Squares of differential operators for a quartic dispersion

(a) On the line, with p = −i d/dx, let H = p⁴ − p² + 4x⁴ − (1/2)x². Enclose E₀, the infimum of ⟨H⟩.
(b) As in (a), with H = p⁴ − p² + 4x⁴ − 3x².
(c) As in (a), with H = p⁴ − p² + 4x⁴ − 6x².

Bounds are rounded outwards (lower ones down, upper ones up). Gaps and percentages come from the rounded numbers as printed.

(a) H is real, so take ψ real. Products are reduced by parts: ∫fψψ′ = −½∫f′ψ², ∫fψ′ψ″ = −½∫f′ψ′² and ∫fψψ″ = ∫(½f″ψ² − fψ′²).

The squares
  ‖ψ″ + (3/4)ψ‖² = ⟨p⁴ − (3/2)p² + 9/16⟩
  4‖x²ψ − (5/16)ψ‖² = ⟨4x⁴ − (5/2)x² + 25/64⟩
  (1/2)‖ψ′ + 2xψ‖² = ⟨(1/2)p² + 2x² − 1⟩
add up to ⟨H − 3/64⟩, so E₀ ≥ 3/64 > 0.046.

Mixing xψ′ into the squares does better:
  ‖ψ″ + 2x²ψ + 2xψ′ + (9/8)ψ‖² = ⟨p⁴ − (17/4)p² + 4x⁴ − (15/2)x² + 193/64⟩
  (13/4)‖ψ′ + (19/13)xψ‖² = ⟨(13/4)p² + (361/52)x² − 19/4⟩
  (3/52)‖xψ‖² = ⟨(3/52)x²⟩
These add up to ⟨H − 111/64⟩, so E₀ ≥ 111/64 > 1.734.

The state e^(−3x²/4) has ⟨p⁴⟩ = 27/16, ⟨p²⟩ = 3/4, ⟨x⁴⟩ = 1/3 and ⟨x²⟩ = 1/3, so E₀ ≤ 27/16 − 3/4 + 4/3 − 1/6 = 101/48 < 2.105.

The state (1 − x²/6)e^(−x²/2) has ⟨p⁴⟩ = 235/164, ⟨p²⟩ = 175/246, ⟨x⁴⟩ = 59/164 and ⟨x²⟩ = 29/82, so E₀ ≤ 235/164 − 175/246 + 59/41 − 29/164 = 244/123 < 1.984.

So 1.734 ≤ E₀ ≤ 1.984, a gap of 12% of the height above the least value of H's Weyl symbol (2.15). Numerically (uncertified) E₀ ≈ 1.8812. On the same scale the lower bounds 0.046 and 1.734 miss it by 85% and 6.8%, and the upper bounds 2.105 and 1.984 by 10% and 4.8%.

(b) The squares
  ‖ψ″ + (1/2)ψ‖² = ⟨p⁴ − p² + 1/4⟩
  4‖x²ψ − (3/8)ψ‖² = ⟨4x⁴ − 3x² + 9/16⟩
add up to ⟨H + 13/16⟩, so E₀ ≥ −13/16 > −0.813.

Mixing xψ′ into the squares does better:
  ‖ψ″ + 2x²ψ + 2xψ′ + ψ‖² = ⟨p⁴ − 4p² + 4x⁴ − 8x² + 3⟩
  3‖ψ′ + (23/18)xψ‖² = ⟨3p² + (529/108)x² − 23/6⟩
  (11/108)‖xψ‖² = ⟨(11/108)x²⟩
These add up to ⟨H − 5/6⟩, so E₀ ≥ 5/6 > 0.833.

The state e^(−3x²/4) has ⟨p⁴⟩ = 27/16, ⟨p²⟩ = 3/4, ⟨x⁴⟩ = 1/3 and ⟨x²⟩ = 1/3, so E₀ ≤ 27/16 − 3/4 + 4/3 − 1 = 61/48 < 1.271.

The state (1 + x²/2)e^(−x²) has ⟨p⁴⟩ = 105/83, ⟨p²⟩ = 55/83, ⟨x⁴⟩ = 537/1328 and ⟨x²⟩ = 127/332, so E₀ ≤ 105/83 − 55/83 + 537/332 − 381/332 = 89/83 < 1.073.

So 0.833 ≤ E₀ ≤ 1.073, a gap of 13% of the height above the least value of H's Weyl symbol (1.80). Numerically (uncertified) E₀ ≈ 0.9891. On the same scale the lower bounds −0.813 and 0.833 miss it by 100% and 8.7%, and the upper bounds 1.271 and 1.073 by 16% and 4.7%.

(c) The squares
  ‖ψ″ + (1/2)ψ‖² = ⟨p⁴ − p² + 1/4⟩
  4‖x²ψ − (3/4)ψ‖² = ⟨4x⁴ − 6x² + 9/4⟩
add up to ⟨H + 5/2⟩, so E₀ ≥ −5/2 = −2.5.

Mixing xψ′ into the squares does better:
  ‖ψ″ + 2x²ψ + 2xψ′ + (2/3)ψ‖² = ⟨p⁴ − (10/3)p² + 4x⁴ − (28/3)x² + 28/9⟩
  (7/3)‖ψ′ + (33/28)xψ‖² = ⟨(7/3)p² + (363/112)x² − 11/4⟩
  (31/336)‖xψ‖² = ⟨(31/336)x²⟩
These add up to ⟨H + 13/36⟩, so E₀ ≥ −13/36 > −0.362.

The state e^(−2x²/3) has ⟨p⁴⟩ = 4/3, ⟨p²⟩ = 2/3, ⟨x⁴⟩ = 27/64 and ⟨x²⟩ = 3/8, so E₀ ≤ 4/3 − 2/3 + 27/16 − 9/4 = 5/48 < 0.105.

The state (1 + 2x²/3)e^(−x²) has ⟨p⁴⟩ = 19/17, ⟨p²⟩ = 31/51, ⟨x⁴⟩ = 131/272 and ⟨x²⟩ = 29/68, so E₀ ≤ 19/17 − 31/51 + 131/68 − 87/34 = −25/204 < −0.122.

So −0.362 ≤ E₀ ≤ −0.122, a gap of 11% of the height above the least value of H's Weyl symbol (2.28). Numerically (uncertified) E₀ ≈ −0.2223. On the same scale the lower bounds −2.500 and −0.362 miss it by 100% and 6.1%, and the upper bounds 0.105 and −0.122 by 14% and 4.4%.